Building the Kantorovich potential of three electrons on 8 sites of a face-centred cubic lattice

A finite lattice model has three electrons, at most one per site. With coordinates in units of 1/√2, the sites are A (1,0,0), B (0,1,0), C (2,0,1), D (1,1,1), E (0,2,1), F (0,1,2), G (1,2,2), H (0,0,3). The softened Coulomb pair energy 500/√(r² + 4) is rounded to w = 224, 204, 189, 177, 167 at squared distances r² = 1, 2, 3, 4, 5. The mean occupations are ρ = A 0.3, B 0.3, C 0.65, D 0.4, E 0.6, F 0.3, G 0.3, H 0.15. A plan is a mixture of configurations (lists of occupied sites) with these means, and V is the least mean repulsion of any plan. No quantum state with these occupations has less.

The pair energies are
    B   C   D   E   F   G   H
A 224 224 224 189 189 177 167
B     189 224 224 204 189 167
C         224 177 189 189 177
D             224 224 224 189
E                 224 224 177
F                     224 224
G                         189

Given any potential u on the sites, call a configuration's repulsion minus its sum of u its net energy. If c is the lowest of the 56 net energies, averaging gives V ≥ c + Σ u_i ρ_i. Start from the Hartree potential Σ_{j≠i} w_ij ρ_j, rounded: u = A 551, B 557, C 460, D 577, E 490, F 566, G 552, H 521. The lowest is AGH, with c = 533 − 551 − 552 − 521 = −1091, so V ≥ −1091 + 1569.75 = 478.75.

If every lowest configuration has at most k electrons in a set S, but ρ(S) > k, raising u on S by δ gains δ(ρ(S) − k), until a fuller configuration ties. Each step scans many sets for an S with a large gain. It lists the configurations that are lowest, then one that ties with them soonest and its present net energy.
1. S = CE has ρ = 1.25 but gets none from AGH. AEH has 1 there, at 533 − 551 − 490 − 521 = −1029, so δ = 62. Now u = (551, 557, 522, 577, 552, 566, 552, 521), c = −1091, V ≥ 556.25.
2. S = CDEG has ρ = 1.95 but gets 1 from AEH, AGH. AEG has 2 there, at 590 − 551 − 552 − 552 = −1065, so δ = 26. Now u = (551, 557, 548, 603, 578, 566, 578, 521), c = −1117, V ≥ 580.95.
3. S = ABCDEF has ρ = 2.55 but gets at most 2 from AEG, AEH, AGH. CDE has 3 there, at 625 − 548 − 603 − 578 = −1104, so δ = 13. Now u = (564, 570, 561, 616, 591, 579, 578, 521), c = −1143, V ≥ 588.1.
4. S = ABDF has ρ = 1.3 but gets 1 from AEG, AEH, CDE. ADE has 2 there, at 637 − 564 − 616 − 591 = −1134, so δ = 9. Now u = (573, 579, 561, 625, 591, 588, 578, 521), c = −1152, V ≥ 590.8.
5. S = F has ρ = 0.3 but gets none from ADE, AEG, AEH, CDE. AEF has 1 there, at 602 − 573 − 591 − 588 = −1150, so δ = 2. Now u = (573, 579, 561, 625, 591, 590, 578, 521), c = −1152, V ≥ 591.4.
6. S = BDFGH has ρ = 1.45 but gets 1 from ADE, AEF, AEG, AEH, CDE, CEF. ADF has 2 there, at 637 − 573 − 625 − 590 = −1151, so δ = 1. Now u = (573, 580, 561, 626, 591, 591, 579, 522), c = −1153, V ≥ 591.85.
7. S = BDEFGH has ρ = 2.05 but gets 2 from ADE, ADF, ADG, AEF, AEG, AEH, AFG, BCG, CDE, CEF. DEH has 3 there, at 590 − 626 − 591 − 522 = −1149, so δ = 4. Now u = (573, 584, 561, 630, 595, 595, 583, 526), c = −1161, V ≥ 592.05.

The lowest configurations can now be mixed into ρ, and such a plan attains the bound:
probability | configuration | repulsion | sum of u
0.3 | BCG | 189 + 189 + 189 = 567 | 1728
0.25 | CDE | 224 + 177 + 224 = 625 | 1786
0.1 | ADF | 224 + 189 + 224 = 637 | 1798
0.1 | AEF | 189 + 189 + 224 = 602 | 1763
0.1 | AEH | 189 + 167 + 177 = 533 | 1694
0.1 | CEF | 177 + 189 + 224 = 590 | 1751
0.05 | DEH | 224 + 189 + 177 = 590 | 1751
Hence V = 0.3·567 + 0.25·625 + 0.1·637 + 0.1·602 + 0.1·533 + 0.1·590 + 0.05·590 = 592.05, which is 192.5 below the mean field, Σ_{i<j} w_ij ρ_i ρ_j ≈ 784.55. Relative to that 192.5, the gap was 59% initially, 5.8% after step 2, 0.65% after step 4 and 0.10% after step 6.

A state with this density exceeds V by its mean net energy above c. The next configurations are BDG (1 above), BDH (1 above), BCF (3 above), BDF (4 above), CEH (10 above) and ABG (11 above), which ties with one other. So any state with this density, quantum or classical, whose repulsion is at most 592.15 has at least 90% of its probability on the eleven lowest ones.